Free energy of a spin-1 Heisenberg cluster of seven sites

Quantum spins a, b, c, d, e, f, g of size 1 have H = ΣJ S·S′ = a·b + a·f + b·c + b·g + c·d + c·e + c·g + d·e + e·f + f·g. With ħ and Boltzmann's constant 1, bound F = −T ln Z at T = 2.

Bounds are rounded outwards (lower ones down, upper ones up), and the gaps between them come from the printed numbers.

There are 3⁷ = 2187 states. With X = S(S + 1) = 2, the means mₙ of Hⁿ over them are m₁ = 0, m₂ = ΣJ²XX′/3 = (10×2²)/3 = 40/3 and, with two triangles, bcg and cde, m₃ = (2/3)ΣΠ(JX) − ΣJ³XX′/6 = (2/3)(2×8) − 40/6 = 4. Exact integer traces give the next ones as 4400/9, 13420/27, 731312/27, 159964/3.

Adding angular momenta, a·(b + f) ≥ −3, (b·c + b·g + c·g) ≥ −3, (c·d + c·e + d·e) ≥ −3 and f·(e + g) ≥ −3, so H ≥ −12. Parallel spins give the ceiling 10.

Z/2187 is the mean over the spectrum of φ(x) = exp(−(1/2)x), whose derivatives alternate in sign. A Gauss, Radau or Lobatto rule replaces the spectrum by a few weighted nodes with the same first K moments. It fixes none, one or both of those two ends as nodes, and the others are the roots of an orthogonal polynomial. By Hermite's remainder it overestimates Z if it has a node at −12, and otherwise underestimates it.
K = 2: Radau gives (5/59) φ(−12) + (54/59) φ(10/9) ≈ 34.189 + 0.525, so F ≥ −22.475.
   Radau gives (15/17) φ(−4/3) + (2/17) φ(10) ≈ 1.7186 + 0.0008, so F ≤ −16.464.
K = 3: Lobatto gives 0.040587 φ(−12) + 0.8853 φ(−23/80) + 0.07416 φ(10) ≈ 16.374 + 1.022 + 0.0005, so F ≥ −21.094.
   Gauss, from the roots of 30x² − 9x − 400, gives 0.5205 φ((9 − √48081)/60) + 0.4795 φ((9 + √48081)/60) ≈ 3.002 + 0.072, so F ≤ −17.626.
K = 4: Radau, from the roots of 159x² − 378x − 1753, gives 0.014292 φ(−12) + 0.6347 φ(−2.338) + 0.35105 φ(4.715) ≈ 5.766 + 2.043 + 0.033, so F ≥ −19.500.
   Radau, from the roots of 3765x² + 9330x − 36254, gives 0.35260 φ(−4.5804) + 0.6152 φ(2.102) + 0.03217 φ(10) ≈ 3.483 + 0.215 + 0.0002, so F ≤ −17.996.
K = 5: Lobatto, from the roots of 590919x² + 365942x − 6005879, gives 0.006991 φ(−12) + 0.4618 φ(−3.513) + 0.5074 φ(2.893) + 0.02381 φ(10) ≈ 2.820 + 2.675 + 0.119 + 0.0002, so F ≥ −18.832.
   Gauss, from the roots of x³ − 0.95846x² − 36.379x + 8.7795, gives 0.20682 φ(−5.6973) + 0.6332 φ(0.2402) + 0.1600 φ(6.416) ≈ 3.571 + 0.562 + 0.006, so F ≤ −18.221.
K = 6: Radau, from the roots of x³ − 3.66003x² − 29.9565x + 38.5647, gives 0.003358 φ(−12) + 0.30625 φ(−4.6234) + 0.5815 φ(1.173) + 0.1089 φ(7.110) ≈ 1.355 + 3.091 + 0.323 + 0.003, so F ≥ −18.507.
   Radau, from the roots of x³ + 3.39681x² − 25.5864x − 33.1584, gives 0.12526 φ(−6.5355) + 0.5542 φ(−1.176) + 0.3052 φ(4.315) + 0.01535 φ(10) ≈ 3.288 + 0.998 + 0.035 + 0.0001, so F ≤ −18.307.

Twenty traces took 4 s. Gaps are relative to −T ln 2187 − F, which is 2.97 at the last row's midpoint, and some odd K are skipped.
K | F ≥ | F ≤ | gap
6 | −18.507 | −18.307 | 6.7%
7 | −18.396 | −18.338 | 2.0%
8 | −18.366 | −18.350 | 0.54%
9 | −18.3565 | −18.3529 | 0.12%
10 | −18.35463 | −18.35381 | 0.028%
12 | −18.354033 | −18.354002 | 0.0010%
14 | −18.35401065 | −18.35400982 | 2.8×10⁻⁵%
For the lower bound at K = 6, the bond-by-bond floor −20 gives −19.263, and the floor −10.01 from a certified diagonalization gives −18.432.

The susceptibility has χT = tr M²e^(−H/T)/Z, with M = ΣSᶻ. The same rules bound that trace, on the spectrum weighted by M², and it is divided by the opposite bound on Z. The mean of M² over all states is ΣX/3 = 14/3, that of M²H is (2/9)ΣJXX′ = 80/9, and higher powers of H give 2200/27, 3560/9, 102248/27, 2088920/81. With K = 12:
T | F ≥ | F ≤ | χT ≥ | χT ≤
8 | −62.342 | −62.341 | 3.697 | 3.698
4 | −32.359 | −32.358 | 2.974 | 2.975
2 | −18.355 | −18.354 | 2.037 | 2.038
1 | −12.63 | −12.61 | 1.16 | 1.21
1/2 | −11.21 | −10.59 | 0.16 | 3.86